Six quantum particles joined as a network of 10 bonds: bounds from springs

Six distinguishable particles of mass 1, except that numbers 1, 2 and 5 have mass 2, move in the three-dimensional continuum at zero total momentum. They are bonded along 13, 14, 16, 23, 24, 26, 34, 35, 45, 56, and H = Σpᵢ²/2mᵢ + Σ_bonds v(r), with ħ = 1. Bound the ground-state energy E for v = −1/r and v = r⁶.

Bounds are rounded outwards (lower ones down, upper ones up), and the constants in their formulas in the safe direction. Percentages come from the printed numbers.

If the kinetic energy is at least Σap², with each p conjugate to its bond, then E is at least the sum of the lowest levels e(a) of ap² + v. The naive split divides each particle's 1/2m equally among its bonds. Any springs kr²/2 on the bonds give a split that wastes nothing: if their ground state has ⟨r²⟩ = (3/2)D on a bond, then a = kD²/2 and p = Σₗ⟨rₗ·r⟩pₗ/⟨r²⟩ (optimized Hall–Post). In the tables D, a and e are rounded down in turn, and sums count each bond of a row. For k = 1 the normal modes' z = ω² solve (2z − 3)²(z − 3)(2z − 9)(z − 5) = 0, and are 1.50, 1.50, 3, 4.50, 5, so Σω = ΣD ≈ 8.539.
bonds | naive a | D | a
13, 14, 23, 24, 35, 45 | 1/12 + 1/8 = 5/24 | 0.82769 | 0.34253
16, 26, 56 | 1/12 + 1/6 = 1/4 | 0.89276 | 0.39851
34 | 1/8 + 1/8 = 1/4 | 0.89442 | 0.39999

For v = −1/r, scaling gives e(a) = −0.25/a. The best springs obey k ∝ 1/D^(3/2), solved by iteration (0.05 s) and rounded.
bond | naive e | e at k = 1 | tuned k | D | a | e
13 (×6) | −1.2000 | −0.7299 | 1 | 0.84246 | 0.35486 | −0.7046
16 (×3) | −1.0000 | −0.6274 | 0.81 | 0.97042 | 0.38139 | −0.6555
34 | −1.0000 | −0.6251 | 0.88 | 0.91669 | 0.36974 | −0.6762
Summing over bonds gives E ≥ −11.2000 (naive), −6.8867 (k = 1) and −6.8703 (tuned k). Parabolas α + 0.245 kr²/2 that touch v lie above it, so envelope theory gives Σα + (3/2)Σω ≤ −9.1558 + 12.3295 × √0.245, and E ≤ −3.0530. A Gaussian with variances sD has ⟨H⟩ ≤ 3.0824/s − 8.4789/√s, so E ≤ −5.8308 at s = 0.529. Write it as exp(−ρ²/4s). Any function of this hyperradius ρ sees at most −0.82198∇² − 31.164/ρ in 15 dimensions, the operator that reproduces those terms, so E ≤ −6.0282. A sum of 50 Gaussians reaches −6.3248 (11 s).
Thus −6.8703 ≤ E ≤ −6.3248. Relative to the best upper bound, the three splits fall short by 77%, 8.9% and 8.6%, and the envelope misses by 52%. Tuning the springs closes 3% of the gap left at k = 1.

For v = r⁶, scaling gives e(a) ≥ 4.33859 a^(3/4). The best springs obey k ∝ D², solved by iteration (0.05 s) and rounded.
bond | naive e | e at k = 1 | tuned k | D | a | e
13 (×6) | 1.337 | 1.94255 | 0.88 | 0.87118 | 0.33394 | 1.90589
16 (×3) | 1.533 | 2.17609 | 0.97 | 0.91557 | 0.40656 | 2.20898
34 | 1.533 | 2.18215 | 1 | 0.92847 | 0.43102 | 2.30792
Summing over bonds gives E ≥ 14.154 (naive), 20.36572 (k = 1) and 20.37020 (tuned k). Parabolas α + 3.41 kr²/2 that touch v lie below it, so envelope theory gives Σα + (3/2)Σω ≥ −7.558 + 12.288 × √3.41, and E ≥ 15.133. A Gaussian with variances sD has ⟨H⟩ ≤ 3.0723/s + 742.37 s³, so E ≤ 21.256 at s = 0.193. Functions of its hyperradius see at most −0.81928∇² + 0.15323 ρ⁶ in 15 dimensions, so E ≤ 20.957. A sum of 50 Gaussians reaches 20.703 (2.2 s).
Thus 20.37020 ≤ E ≤ 20.703. Relative to the best upper bound, the three splits fall short by 32%, 1.6% and 1.6%, and the envelope misses by 27%. Tuning the springs closes 1% of the gap left at k = 1.